Branching on symmetry in a 2-RDM bound: 7 electrons in 7 orbitals of MnO₂

MnO₂, bent to 120°. Bond lengths in Å: Mn–O2, Mn–O3 1.61. We keep 7 electrons in 7 localized ROHF/def2-SVP orbitals of the doublet, and freeze the other 34. Filled in the mean field: 1 = σ(Mn–O3), 2 = π(Mn–O2), 3 = π(Mn–O3). Half filled: 4 = d(Mn). Empty: 5 = σ*(O2–Mn–O3), 6 = outer π(Mn–O3), 7 = outer σ(Mn–O3). Outer orbitals lie beyond the valence shells.

H = Σ h_pq E_pq + ½ Σ (pq|rs)(E_pq E_rs − δ_qr E_ps), where E_pq = a_p†a_q + b_p†b_q, and a and b annihilate up and down electrons. Our bounds are for this finite model, defined by these rounded integrals, with h_pq = h_qp, (pq|rs) = (qp|rs) = (rs|pq) and all others zero. Repulsion integrals under 10 were replaced by their mean field. All energies are in millihartree.
h11 = −3647, h22 = −2425, h33 = −3089, h44 = −2946, h55 = −2933, h66 = −1926, h77 = −1740, h14 = 55, h17 = −210, h23 = 67, h25 = −245, h26 = 76, h35 = −3, h36 = 378, h47 = −76, h56 = 127
(11|11) = 748, (11|22) = 249, (11|33) = 606, (11|44) = 452, (11|55) = 468, (11|66) = 432, (11|77) = 436, (22|22) = 640, (22|33) = 218, (22|44) = 359, (22|55) = 395, (22|66) = 298, (22|77) = 269, (33|33) = 640, (33|44) = 359, (33|55) = 395, (33|66) = 441, (33|77) = 384, (44|44) = 782, (44|55) = 684, (44|66) = 346, (44|77) = 386, (55|55) = 673, (55|66) = 359, (55|77) = 384, (66|66) = 375, (66|77) = 327, (77|77) = 341
(13|13) = 50, (14|14) = 26, (16|16) = 12, (17|17) = 68, (25|25) = 88, (26|26) = 38, (35|35) = 88, (36|36) = 91, (37|37) = 14, (45|45) = 16, (46|46) = 15, (47|47) = 16, (56|56) = 37, (67|67) = 22
(11|14) = 17, (11|17) = 91, (11|25) = 70, (11|35) = 54, (11|36) = −119, (11|47) = 33, (11|56) = −71, (22|14) = −22, (22|25) = −106, (22|26) = −92, (22|35) = −51, (22|56) = 68, (33|14) = 31, (33|17) = 82, (33|25) = 51, (33|35) = 106, (33|36) = −140, (33|47) = 18, (33|56) = −87, (44|14) = −80, (44|17) = −50, (44|23) = −40, (44|25) = 125, (44|26) = 16, (44|35) = −125, (44|47) = 45, (44|56) = 21, (55|14) = −61, (55|17) = −28, (55|23) = −35, (55|25) = 100, (55|35) = −100, (55|36) = −29, (55|47) = 41, (55|56) = 16, (66|14) = 11, (66|17) = 42, (66|25) = 14, (66|26) = −12, (66|35) = 39, (66|36) = −71, (66|56) = −35, (77|17) = 32, (77|25) = 40, (77|36) = −49, (77|47) = 16, (77|56) = −24
(13|34) = 11, (13|57) = 12, (13|67) = −25, (14|17) = 26, (14|25) = −17, (14|35) = 36, (14|36) = −17, (14|47) = −10, (14|56) = −16, (16|37) = −12, (17|25) = −13, (17|35) = 52, (17|36) = −58, (17|56) = −27, (23|25) = −16, (23|35) = 16, (25|26) = 45, (25|35) = −25, (25|47) = 12, (25|56) = −18, (26|56) = −14, (35|36) = −60, (35|56) = −40, (36|47) = −13, (36|56) = 39

We want a narrow window on the energy E of the lowest doublet. Does symmetry help more than further positivity conditions? The variational 2-RDM (two-electron reduced density matrix) lower bound, or bootstrap, is a semidefinite program. Its unknowns are the one- and two-body moments (expectation values), and it minimizes ⟨H⟩ under conditions that the true state meets. The moments that it finds, the minimizer, need not be those of any state. They can be taken real, and averaged over spin rotations and the changes of orbitals' signs that leave H unchanged. For an open shell, averaging over rotations makes the program smaller but the bound weaker. We start with the sum rules ⟨N⟩ = 7, ⟨E_pq N⟩ = 7⟨E_pq⟩ and ⟨S²⟩ = ¾, and with ⟨O†O⟩ ≥ 0 for every O that removes two electrons (the P condition), adds two (Q) or moves one (G). Our plan from the start is to branch on a symmetry. In the first step we compare that with some cheap conditions, and then we set a target for the gap. At each later step we try further conditions, going on to larger ones, up to a limit, if none gains much. We shortlist them by their results, and from that list keep the cheapest that meets the target, or else the cheapest that gains at least nine tenths as much as the best.

For orbital 1, say, α1 = a1†a1, β1 = b1†b1, α1′ = 1 − α1, n1 = E11, m1 = 2 − n1, q1 = n1 − 1, S1 is its spin, and z1, s1 and d1 project on zero, single and double occupation. A configuration lists the number of electrons in each orbital. The upper bound comes from a trial state, here the lowest doublet eigenvector, at −12789.756. Its main configurations, with their weights rounded down, are 2221000 93.1%, 2201200 1.2%, 2021200 1.0%, 2211100 0.96%, 2201110 0.69%, 2121100 0.63%. Numbers are computed in floating point unless they are called proved. Proved bounds are rounded outwards. Unproved energies and gains can be off by 1 in their last digit, as we round them so that they add up. Working uses the printed numbers, an expectation value given without working uses the unrounded moments, and a 0 may be a small number rounded.

Step 1. P, Q and G give −12801.832, which leaves a gap of 12.076. We show a few of the moments, rounded, in units of 10⁻³. We mostly pick ones that differ a lot from the trial state's, or that a test below depends on.
moment | meaning | trial state | minimizer
n5 | electrons in σ*(O2–Mn–O3) | 91 | 155
q4 | excess electrons in d(Mn) | 3 | −37
s4 | d(Mn) singly occupied | 996 | 963
m2n6 | holes in π(Mn–O2) times electrons in outer π(Mn–O3) | 10 | 31
m3n6 | holes in π(Mn–O3) times electrons in outer π(Mn–O3) | 27 | 42
E63² | a pair from π(Mn–O3) to outer π(Mn–O3) | −98 | −135
E71E63 | electrons from σ(Mn–O3) to outer σ(Mn–O3) and from π(Mn–O3) to outer π(Mn–O3) | 77 | 101
Against the trial state, the minimizer changes the terms of H that move no electrons by +14.43. Among the others, it saves most on moving a pair from π(Mn–O3) to outer π(Mn–O3) (−3.36), then two electrons from σ(Mn–O3) and π(Mn–O3) to outer π(Mn–O3) and outer σ(Mn–O3) (−3.24), then two electrons from π(Mn–O2) to σ*(O2–Mn–O3) and outer π(Mn–O3) (−3.18).

To find the numbered tests, we scan thousands of simple inequalities at the minimizer, and pick a few that it breaks, favouring short ones with a large estimated gain. For contrast, we sometimes add one that it meets.

(1) X = α2′ + α3′ − α6 takes integer values, so X(X − 1) ≥ 0.
⟨½X(X − 1)⟩ = ⟨α6 + α2′α3′ − α2′α6 − α3′α6⟩ = 12 + 0 − 8 − 11 = −7, which is impossible. The trial state gives 0.1.

Erdahl's T1 condition is ⟨O†O + OO†⟩ ≥ 0 for any sum O of products of three annihilators. The three-body terms cancel. T2 is like T1, but for products of a creator followed by two annihilators. Braces limit O to some orbitals. Three sets in braces give the orbitals for each of O's three factors. Doublet or quartet limits O to that spin.
A condition's cost is its number of Lagrange multipliers: one for an equation or inequality, and r(r + 1)/2 for each spin block with r rows, which makes 3724 for P, Q and G. Its least eigenvalue is that of its matrix at the current minimizer, in the moments' units, with a row for each distinct product of operators. Its gain is the rise in the bound when we add it and solve again.
To search for good orbitals for a type of condition, we estimate the gains of many choices, solve with up to three of the most promising, and list the best. Other candidates may just take the orbitals of a numbered test. In all we solve with 10 conditions, and list 5.
condition | cost | least eigenvalue | gain
(1) alone | 1 | – | 0.985
(1) for every choice of orbitals | 35 | – | 2.027
T1 on {2,3,6} | 37 | −6.6 | 1.280
quartet T1 on {1,2,3,5,6,7} | 210 | −6.9 | 2.391
quartet T2 on {3,5,6}†{2,5,6,7}{3,5,6,7} | 465 | −6.0 | 2.054

Now consider symmetry. Every term of H changes the number of electrons in {1,4,7} by an even amount, so an eigenstate can be taken to have a definite parity there, which is that of the number of singly occupied orbitals.
{1,4,7} is odd in the trial state, which requires four inequalities. The minimizer does worst on −1 + s1 + s4 + s7 ≥ 0, with ⟨−1 + s1 + s4 + s7⟩ = −1000 + 9 + 963 + 4 = −24, which shows that it mixes in the other parity.

We can ask that a few orbitals have a positive reduced density matrix, with only the electron numbers and spins that the other orbitals can complete. Its higher moments are new unknowns, shared with any other condition on those orbitals.
We can add the density matrix of such a set with both parities, or branch: solve once with only its even states and once with only its odd ones, and take the lower of the two bounds.
orbitals | both parities | even | odd | gain
{1,4,7} | −12800.829 | −12750.041 | −12799.186 | 2.646
As planned, we branch on {1,4,7}, which gains more than the best of the conditions above, though we put a low cap on their cost. The density matrix with both parities already gives 1.003 of that gain. Adding all of T1 instead would gain 8.218 at a cost of 6958. The even branch is already above the trial state, so only the odd one needs more work, and its gap is 9.430. We set a target of 2. From now on, a density matrix keeps only the states that can occur in that branch.

Step 2. The unit is now 10⁻⁴.
moment | meaning | trial state | minimizer
d6 | outer π(Mn–O3) doubly occupied | 32 | 77
q4n5 | excess electrons in d(Mn) times electrons in σ*(O2–Mn–O3) | 30 | −194
S3·S4 | spin correlation of π(Mn–O3) and d(Mn) | −10 | −243
S4·S5 | spin correlation of d(Mn) and σ*(O2–Mn–O3) | 13 | 223
E71E63 | electrons from σ(Mn–O3) to outer σ(Mn–O3) and from π(Mn–O3) to outer π(Mn–O3) | 773 | 1024

The negative eigenvalues of the whole T1 matrix, over spin orbitals, add up to −2640 in those units, with most weight on products of the orbitals 236 (13%), 237 (11%), 345 (9%) and 445 (8%). Those of T2 add up to −8267, led by 3†34 (3%), 5†27 (3%), 6†27 (3%) and 5†45 (3%).

(2) W = 2 S5·S6 − S4·S6 vanishes unless outer π(Mn–O3) has an unpaired electron. If only orbital 5 has one too, W ≥ −3/2, and if only 4 has, W ≥ −¼. If both have, W is ¼ in the quartet and −¼ ± ½√7 in the doublets. So, rounding down, W ≥ −(13/8) s6.
⟨(13/8) s6 + 2 S5·S6 − S4·S6⟩ = (13/8)(90) + 2(−91) − 43 ≈ −79, which is impossible. The trial state gives 52. Mixing in 79/131 ≈ 60% of the trial state would repair it, so alone it can close at most that much of the gap.

(3) X = α4 + β4 + α5 − 1 takes integer values, so X(X − 1) ≥ 0.
⟨½X(X − 1)⟩ = ⟨1 − α4 − β4 − α5 + α4β4 + α4α5 + β4α5⟩ = 10000 − 5004 − 5004 − 578 + 26 + 315 + 166 = −79, which is impossible. The trial state gives 20.1. So alone it can close at most 79/99.1 ≈ 80% of the gap.

(4) The spin of d(Mn) can couple to σ*(O2–Mn–O3) only while that holds one electron, and S4·S5 is −¾ in a singlet and ¼ in a triplet. So S4·S5 ≤ ¼ s5.
⟨¼ s5 − S4·S5⟩ = ¼(481) − 223 ≈ −103, which is impossible. The trial state gives 69. So alone it can close at most 103/172 ≈ 60% of the gap.

A density matrix has a row for each allowed state. Higher moments are chosen to make the least eigenvalue as large as possible, even where kept conditions share them.
We solve with 16 conditions, and list 11.
condition | cost | least eigenvalue | gain
(2) alone | 1 | – | 0.133
(3) alone | 1 | – | 0.753
(4) alone | 1 | – | 0.238
density matrix of {4,5} | 15 | −51 | 1.056
doublet T2 on {4}†{2,3}{5,6} | 36 | −107 | 0.388
quartet T1 on {1,2,3,5,6,7} | 210 | −46 | 1.324
(2) for every choice of orbitals | 210 | – | 0.167
T1 on {1,3,4,5} | 220 | −110 | 1.460
T2 on {3,5,6} | 423 | −33 | 0.657
quartet T2 on {2,5,6}†{2,5,6,7}{3,5,6,7} | 465 | −37 | 1.439
quartet T1 | 630 | −47 | 2.417
We keep quartet T1, and the gap falls to 7.013.

Step 3.
moment | meaning | trial state | minimizer
z3 | π(Mn–O3) empty | 228 | 259
S3·S4 | spin correlation of π(Mn–O3) and d(Mn) | −10 | −221
S4·S5 | spin correlation of d(Mn) and σ*(O2–Mn–O3) | 13 | 209
E63² | a pair from π(Mn–O3) to outer π(Mn–O3) | −984 | −1273
E71E63 | electrons from σ(Mn–O3) to outer σ(Mn–O3) and from π(Mn–O3) to outer π(Mn–O3) | 773 | 984

The negative eigenvalues of T1 add up to −1330, led by 345 (18%), 245 (10%), 445 (7%) and 236 (6%). Those of T2 add up to −5550, led by 5†45 (6%), 3†34 (4%), 4†35 (4%) and 5†36 (3%).

(5) The spin of π(Mn–O3) can't pair fully with d(Mn) and σ*(O2–Mn–O3) at once. They have spin j ≤ 1, and its product with a spin ½ is at least −(j + 1)/2. So S3·(S4 + S5) ≥ −s3.
⟨s3 + S3·S4 + S3·S5⟩ = 265 + (−221) + (−131) = −87, which is impossible. The trial state gives 97. So alone it can close at most 87/184 ≈ 47% of the gap.

T2′ extends T2 by letting each of its two squares add its own single annihilators, on any of the same orbitals, to O.
We solve with 26 conditions, and list 11.
condition | cost | least eigenvalue | gain
(5) alone | 1 | – | 0.134
(5) for every choice of orbitals | 105 | – | 0.179
doublet T2 on {2,3,5,6}†{4}{5,6} | 136 | −160 | 0.392
quartet T1 on {1,2,3,4,5,6} | 210 | 0.01 | 0.000
T1 on {2,3,5,6} | 220 | −37 | 1.374
quartet T2 on {2,3,5,6} | 300 | −34 | 0.852
T2 on {4,5,6} | 423 | −142 | 0.316
T2′ on {4,5,6} | 606 | −148 | 0.321
quartet T2 on {2,3,5,6}†{2,4,5,6}{3,4,5,6} | 820 | −61 | 1.164
T1 on {2,3,4,5,6} | 875 | −162 | 2.025
T2′ on {2,4,5,6}†{2,3}{3,5,6} | 1695 | −125 | 0.850
We keep T1 on {2,3,4,5,6}, and the gap falls to 4.988.

Step 4. The unit is now 10⁻⁵.
moment | meaning | trial state | minimizer
m1n7 | holes in σ(Mn–O3) times electrons in outer σ(Mn–O3) | 808 | 1236
n5n7 | electrons in σ*(O2–Mn–O3) times electrons in outer σ(Mn–O3) | 463 | 1283
S3·S4 | spin correlation of π(Mn–O3) and d(Mn) | −101 | −760
S4·S5 | spin correlation of d(Mn) and σ*(O2–Mn–O3) | 135 | 490
E61E73 | electrons from σ(Mn–O3) to outer π(Mn–O3) and from π(Mn–O3) to outer σ(Mn–O3) | −1824 | −111
Against the trial state, the minimizer changes the terms of H that move no electrons by +7.08. Among the others, it saves most on moving two electrons from σ(Mn–O3) and π(Mn–O3) to outer π(Mn–O3) and outer σ(Mn–O3) (−2.17), then two electrons from σ(Mn–O3) and π(Mn–O3) to d(Mn) and σ*(O2–Mn–O3) (−1.70), then a pair from σ(Mn–O3) to outer σ(Mn–O3) (−1.36).

The negative eigenvalues of T1 add up to −5461, led by 445 (10%), 156 (8%), 126 (8%) and 136 (7%). Those of T2 add up to −28026, led by 5†17 (4%), 5†16 (3%), 3†16 (3%) and 5†27 (2%).

(6) This tests the amplitude for moving two electrons from σ(Mn–O3) and π(Mn–O3) to d(Mn) and σ*(O2–Mn–O3) with the T2 operators u = b5†a1a7, v = b5†a4a7 and w = b3†a4a7, writing (u,v) for ⟨u†v + vu†⟩.
(u,u) = ⟨α1β5′α7 + α1′β5α7′⟩ = ⟨α7 + α1′β5 − α1′α7 − β5α7⟩ = 522 + 314 − 446 − 356 = 34
(v,v) = ⟨α4β5′α7 + α4′β5α7′⟩ = ⟨β5 − α4β5 + α4α7 − β5α7⟩ = 5054 − 2284 + 226 − 356 = 2640
(w,w) = ⟨β3′α4α7 + β3α4′α7′⟩ = ⟨1 − β3′ − α4 − α7 + β3′α4 + β3′α7 + α4α7⟩ = 100000 − 3707 − 50030 − 522 + 1638 + 279 + 226 = 47884
(u,v) = ⟨−a4†a1β5 + a4†a1α7⟩ = −526 + 7 = −519
(u,w) = ⟨−a4†b5†b3a1⟩ = 2053
(v,w) = ⟨b5†b3 − b5†b3α4 − b5†b3α7⟩ = −5705 − (−1995) − 61 = −3771
For O = 20u + 3v − w, (O,O) = 400(34) + 9(2640) + 47884 + 120(−519) − 40(2053) − 6(−3771) = −36530, which is impossible. The trial state gives 34300.

(7) An orbital that is empty or doubly occupied acts as a spin ½ (Anderson's pseudospin), which adding a pair flips. W = ¼[(n4 − 1)(n6 − 1) − (E46² + E64²)] is a product of the pseudospins of d(Mn) and outer π(Mn–O3). It is ¼ or −¾ if neither is singly occupied, and otherwise 0. So W ≤ ¼(1 − s4).
⟨¼(1 − s4) − W⟩ = ⟨¼ + ¼ q4 − ¼ s4 − ¼ q4n6 + ½ E64²⟩ = 25000 + ¼(59) − ¼(99564) − ¼(274) + ½(−12) ≈ 49, so it holds. The trial state gives 167.

We solve with 30 conditions, and list 12. From a long list like this one we also drop some at random, but never the best of all.
condition | cost | least eigenvalue | gain
(6) with any coefficients | 6 | −106 | 0.115
density matrix of {4,6} | 15 | 25 | 0.000
T2 on {3,5}†{7}{1,4} | 46 | −112 | 0.129
T1 on {2,3,5,6} | 220 | 0 | 0.000
T2 on {1,2,7} | 423 | −24 | 0.003
doublet T2 on {1,4,7}†{2,3,5,6}{2,3,5,6} | 1176 | −223 | 0.467
quartet T2 on {1,2,4,6,7}†{2,5,6,7}{3,5,6,7} | 1275 | −99 | 0.128
T1 on {1,2,3,4,5,7} | 2695 | −330 | 1.293
quartet T2 on {1,2,3,5,6}†{1,4,5,6,7}{3,4,5,6,7} | 2850 | −174 | 0.555
all of T1 | 6958 | −343 | 2.194
T2 on {1,2,4,5,7} | 9150 | −192 | 0.344
T2′ on {1,5,6,7}†{1,2,3,7}{1,2,3,4,5} | 11187 | −200 | 0.916
The last addition has cut the gain of T1 on {2,3,5,6} from 1.374 to 0.000. We keep all of T1, and the gap falls to 2.794.

Step 5. The unit is now 10⁻⁴.
moment | meaning | trial state | minimizer
n5 | electrons in σ*(O2–Mn–O3) | 913 | 981
S3·S4 | spin correlation of π(Mn–O3) and d(Mn) | −10 | −32
S4·S5 | spin correlation of d(Mn) and σ*(O2–Mn–O3) | 13 | 36
E52E62 | electrons from π(Mn–O2) to σ*(O2–Mn–O3) and from π(Mn–O2) to outer π(Mn–O3) | −827 | −909
E71E63 | electrons from σ(Mn–O3) to outer σ(Mn–O3) and from π(Mn–O3) to outer π(Mn–O3) | 773 | 871

The whole T1 matrix has hardly any negative part. The negative eigenvalues of T2 add up to −530, led by 6†36 (7%), 6†56 (6%), 6†26 (6%) and 5†36 (5%).

We solve with 10 conditions, and list 9.
condition | cost | least eigenvalue | gain
density matrices of {2,3,5,6} and {3,5,6,7} | 1408 | −0.55 | 0.688
doublet T2 on {2,3,5,6} | 2080 | −5.3 | 0.056
T1 on {1,2,3,4,5,7} | 2695 | 0.07 | 0.000
T2 on {1,2,3,5,6} | 9150 | −7.8 | 0.162
quartet T2 | 10878 | −8.8 | 0.242
T2′ on {1,3,4,5,6,7}†{5,6,7}{1,2,3,4,5,6,7} | 26673 | −16 | 0.436
doublet T2 on {1,2,3,4,5,6}†{3,5,6,7}{1,2,3,4,5,6} | 27495 | −14 | 0.500
doublet T2 | 58996 | −21 | 1.489
all of T2′ | 74781 | −41 | 2.370
We keep doublet T2, and the gap falls to 1.305.

That meets the target. Without branching, the same additions and the density matrix of {1,4,7} with both parities would leave 1.727. For comparison, the odd branch would leave 2.794 with all of T1 at a cost of 6958, or 0.456 with all of T2′ at a cost of 74781.

For the member of the multiplet with Sz = S, which S₊ annihilates, instead of the average over rotations, P, Q and G alone would cost 10675 and leave an energy gap of 6.814.

For the conditions that we kept, the Lagrange multipliers write H as a constant plus terms with nonnegative expectation values (a sum-of-squares certificate, too long to print). Rounding them and the trial state, checking in exact arithmetic and rounding the result outwards proves that the even branch is at least −12750.042, and that −12791.061 ≤ E ≤ −12789.756.
Evaluating the certificate in the trial state shows where the remaining gap is, rounded so as to add up: 0.029 in P, 0.082 in Q, 0.196 in G, 0.047 in the density matrix of {1,4,7}, 0.011 in quartet T1, 0.136 in all of T1 and 0.804 in doublet T2. The other condition has under 0.001.